Bounds along a uniform stretch of Be₂Li⁹⁺ (line)

Two electrons move in the continuum around fixed nuclei: Be(1), Be(2) and Li lie on a line in that order, with spacing R. In atomic units Ĥ = h₁ + h₂ + 1/r₁₂ + 34/R, with h = −∇²/2 − 4/r_Be(1) − 4/r_Be(2) − 3/r_Li, and the last term of Ĥ is the Coulomb energy among the centres. A third electron is also added, with its own h and repulsions. The point group is C∞v, of whose rotations about the z axis only multiples of 45° are used to sort the states. Enclose the lowest singlet, triplet, doublet and quartet at R = 0.5, 0.8 and 1.25, and the two-electron levels between those sizes.

Bounds are rounded outwards (lower ones down, upper ones up), with a²L rounded down and the tangents' coefficients up. Gaps come from the printed numbers.

Certified lower bounds on the lowest few levels of h are:

R | 1σ | 2σ | 3σ | 1π
0.5 | −22.371 | −16.207 | −10.877 | −10.434
0.8 | −17.158 | −14.099 | −10.958 | −8.573
1.25 | −13.720 | −12.358 | −9.365 | −6.862

The electrons' repulsion is positive, so filling those levels gives a lower bound, called bare. Bazley's bound restores part of the repulsion, by the Cauchy–Schwarz inequality 1/r₁₂ ≥ (Q r₁₂ Q)⁻¹ on a set Q of orbital pairs. Correlated Gaussians give the upper bound. If that lies below Bazley's bound ρ on the next level of the same symmetry (or a later one, if several are treated together), their residual, weighted by the inverse kinetic energy, gives a third lower bound (Temple and Lehmann). The lowest singlet has no node and so is totally symmetric, while for other spins the lower bounds are taken over every symmetry and Gaussians are tried in the likeliest. The leading configurations' weights are uncertified. These first tables omit the Coulomb energy among the centres, and give in brackets the gap to the upper bound as a share of the trial function's mean electron repulsion W.

R | lowest singlet found | W | bare | Bazley | ρ | best enclosure
0.5 | ¹Σ⁺ (1σ)² 99% | 2.421 | −44.742 | −42.352 (6.8%) | −36.31 | [−42.186985, −42.186873] (0.0046%)
0.8 | ¹Σ⁺ (1σ)² 97% | 1.872 | −34.316 | −32.399 (6.8%) | −29.385 | [−32.272529, −32.272204] (0.017%)
1.25 | ¹Σ⁺ (1σ)² 64%, 1σ 2σ 33% | 1.242 | −27.440 | −25.730 (10%) | −24.732 | [−25.604664, −25.603812] (0.069%)

R | lowest triplet found | W | bare | Bazley | ρ | best enclosure
0.5 | ³Σ⁺ 1σ 2σ over 99% | 1.469 | −38.578 | −37.101 (2.5%) | −31.86 | [−37.063863, −37.063643] (0.015%)
0.8 | ³Σ⁺ 1σ 2σ over 99% | 1.140 | −31.257 | −30.112 (2.0%) | −27.041 | [−30.089952, −30.089707] (0.021%)
1.25 | ³Σ⁺ 1σ 2σ over 99% | 0.810 | −26.078 | −25.266 (6.6%) | −22.296 | [−25.2122987, −25.2122189] (0.0099%)

R | lowest doublet found | W | bare | Bazley | ρ | best enclosure
0.5 | ²Σ⁺ | 5.689 | −60.949 | −55.245 (4.7%) | −50.39 | [−55.0207, −54.9765] (0.78%)
0.8 | ²Σ⁺ | 4.515 | −48.415 | −43.843 (4.9%) | −41.28 | [−43.6824, −43.6197] (1.4%)
1.25 | ²Σ⁺ | 3.754 | −39.798 | −36.049 (7.9%) | −34.69 | [−35.8085, −35.7538] (1.5%)

R | lowest quartet found | W | bare | Bazley | ρ | best enclosure
0.5 | ⁴Σ⁺ | 3.979 | −49.455 | −45.424 (2.1%) | −42.91 | [−45.4013, −45.3397] (1.5%)
0.8 | ⁴Σ⁺ | 3.058 | −42.215 | −39.150 (1.7%) | −35.23 | [−39.1089, −39.0969] (0.39%)
1.25 | ⁴Σ⁺ | 2.077 | −35.443 | −33.361 (4.0%) | −29.853 | [−33.28454, −33.27783] (0.32%)

R | triplet − singlet with Bazley's bounds | with the best
0.5 | [5.085873, 5.288357] | [5.123010, 5.123342]
0.8 | [2.160204, 2.309293] | [2.182252, 2.182822]
1.25 | [0.337812, 0.5177811] | [0.3915133, 0.3924451]

Scaling lengths by R turns R²Ĥ into a kinetic energy plus R times a fixed potential, so for the total energy R²E is concave. At each size a, adding the centres' unrounded energy gives totals L ≤ E ≤ U. Chords of a²L bound R²E from below, and the trial function, of kinetic energy T, gives the tangent a²T + a(U − T)R from above. U is raised by 0.0001, which covers the rounding of T for R ≥ a/2.

a | singlet [L, U] | T | a²L | tangent | halfway to the next size
0.5 | [25.8130, 25.8133] | 18.3137 | 6.4532 | 4.5785 + 3.7498R | E(0.65) ∈ [15.3, 16.7]
0.8 | [10.2274, 10.2279] | 14.1538 | 6.5455 | 9.0585 − 3.1407R | E(1.025) ∈ [4.3, 5.6]
1.25 | [1.5953, 1.5963] | 14.0679 | 2.4926 | 21.9811 − 15.5895R | —

a | triplet [L, U] | T | a²L | tangent | halfway to the next size
0.5 | [30.9361, 30.9365] | 20.8933 | 7.7340 | 5.2234 + 5.0216R | E(0.65) ∈ [18.5, 20.1]
0.8 | [12.4100, 12.4104] | 17.1364 | 7.9424 | 10.9673 − 3.7808R | E(1.025) ∈ [5.2, 6.8]
1.25 | [1.9877, 1.9879] | 16.1519 | 3.1057 | 25.2374 − 17.7050R | —